Exactly solvable pieces for the SU(3) Heisenberg model on the bilayer Lieb lattice, J = (1, 1, 1)

SU(3) spins, each with three colours, sit on the infinite bilayer Lieb lattice. Its 2D cell has six sites (A1, A2, B1 to B4), and B1(0,1) is B1 shifted by (0,1) cells. Each cell's eleven bonds form three symmetry classes:
class 1, J₁ = 1: A1–B1, A1–B1(0,1), A1–B3, A1–B3(−1,0), A2–B2, A2–B2(0,1), A2–B4, A2–B4(−1,0) (in a layer, making separate nets)
class 2, J₂ = 1: A1–A2 (rungs, making dimers)
class 3, J₃ = 1: B1–B2, B3–B4 (rungs, making dimers)
H = Σ J Pᵢⱼ counts each bond once, and Pᵢⱼ swaps two sites' colours. Bound the ground-state energy per site, e.

Decimal bounds are rounded outwards (lower ones down, upper ones up). Gaps and percentages come from the printed numbers.

Let pₖ be the mean of ⟨P⟩ over class k. The classes have 4/3, 1/6 and 1/3 bonds per site, so e = (4/3)p₁ + (1/6)p₂ + (1/3)p₃. An operator inequality on a small piece, averaged over its symmetry copies, constrains p₁, p₂ and p₃ in any state. Minimizing e under such constraints gives a lower bound. A piece's sites are numbered as listed. The sum C of all swaps within a set equals Σ (column − row) over the boxes of its Young diagram, which has at most three rows, and subsets' diagrams combine by the Littlewood–Richardson rule. Diagrams are given by row lengths, in the order of the C terms.

Single bonds allow −1 ≤ p₁, p₂, p₃ ≤ 1, so e ≥ −11/6, with the optimum p = (−1, −1, −1).

Stars.
(a) On the three-arm star {B1, A1, B2, A1(0,−1)}, P₁₂+P₁₃+P₁₄ = C(1…4) − C(2…4) has minimum −2, at [2,1,1] [2,1] (C = −2, 0), and next −1, at [3,1] [3] (C = 2, 3). Its bonds 1–2, 1–4 (class 1) and 1–3 (class 3) give 2p₁ + p₃ ≥ −2, which the last optimum's −3 violates.
(b) On the five-arm star {A1, A2, B1, B3, B1(0,1), B3(−1,0)}, P₁₂+P₁₃+P₁₄+P₁₅+P₁₆ = C(1…6) − C(2…6) has minimum −2, at [3,2,1] [3,2] (C = 0, 2) and [4,1,1] [4,1] (C = 3, 5), and next −1, for example at [2³] [2,2,1] (C = −3, −2). Its bonds 1–3, 1–4, 1–5, 1–6 (class 1) and 1–2 (class 2) give 4p₁ + p₂ ≥ −2, which the last optimum's −5 violates.
By (a) and (b), e = (1/3)(2p₁ + p₃) + (1/6)(4p₁ + p₂) ≥ −2/3 − 1/3 = −1, now at p = (−1/2, 0, −1).

Complete multipartite pieces.
(c) On the square {A1, B2, A2, B1} (opposite corners first), P₁₃+P₁₄+P₂₃+P₂₄ = C(1…4) − C(3,4) − C(1,2) has minimum −2, at [2,1,1] [2] [1,1] (C = −2, 1, −1) and [2,2] [2] [2] (C = 0, 1, 1), up to swapping like groups of sites, and next 0, for example at [2,1,1] [1,1] [1,1] (C = −2, −1, −1). Its bonds 1–4, 2–3 (class 1), 1–3 (class 2) and 2–4 (class 3) give 2p₁ + p₂ + p₃ ≥ −2, which the last optimum's −2 just meets.
They gain nothing, as p = (−1/2, 0, −1) still satisfies the one inequality kept for these pieces.

Trial states give upper bounds.
A group of n sites, antisymmetrized in n colours, has P = −1 inside. Between groups of n and m sites with s colours in common, ⟨P⟩ = s/(nm).
Colour {A1, A2} with 1,2, {B1, B2} with 1,3 and {B3, B4} with 1,3, and repeat in every cell. Then p₁ = 1/4, p₂ = −1 and p₃ = −1, so e ≤ −1/6 < −0.1666.
Colour {A1, B1, B2} with 1,2,3 and {A2, B3, B4} with 1,2,3, and repeat in every cell. Then p₁ = (2 × (−1) + 6 × 1/3)/8 = 0, p₂ = 1/3 and p₃ = −1, so e ≤ −5/18 < −0.2777.
Random colours have e = 11/18, and the second state gains 8/9 on that.

Each row keeps the pieces above it, except in the last column. Gaps run from the exact fractions above to the −5/18 of the second state, relative to that gain.
pieces added | inequalities kept for these pieces (the strongest for each left side) | e ≥ | gap | e ≥ from these and single bonds
single bonds | 6 | −1.8334 | 175% | −1.8334
stars | 7 | −1.0000 | 81% | −1.0000
complete multipartite pieces | 1 | −1.0000 | 81% | −1.5000
The last column also rests on:
  for complete multipartite pieces, e = p₁ + (1/6)p₃ + (1/6)(2p₁ + p₂ + p₃) ≥ −1 − 1/6 − 1/3 = −3/2
Of the inequalities kept in all rows together, five aren't printed above, as no bound in the table needs them.

So −1.0000 ≤ e ≤ −0.2777. The second state leaves slack 1 in (a) and 7/3 in (b). Multiplied by 1/3 and 1/6, that is 46% and 54% of the gap of 13/18. With e ≤ −5/18, the inequalities above force −0.750 ≤ p₁ ≤ 0.167.

With unweighted pieces alone, the bound depends on the number of colours as follows:
colours | inequalities that decide | e ≥
2 | 2p₁ + p₃ ≥ −1 (three-arm star); 4p₁ + p₂ ≥ −1 (five-arm star) | −1/2
3 | 2p₁ + p₃ ≥ −2 (three-arm star); 4p₁ + p₂ ≥ −2 (five-arm star) | −1
4 | p₃ ≥ −1 (bond); 4p₁ ≥ −3 (four-arm star); 4p₁ + p₂ ≥ −3 (five-arm star) | −4/3
5 | p₁ ≥ −1 (bond); p₃ ≥ −1 (bond); 4p₁ + p₂ ≥ −4 (five-arm star) | −5/3
6 or 8 | p₁ ≥ −1 (bond); p₂ ≥ −1 (bond); p₃ ≥ −1 (bond) | −11/6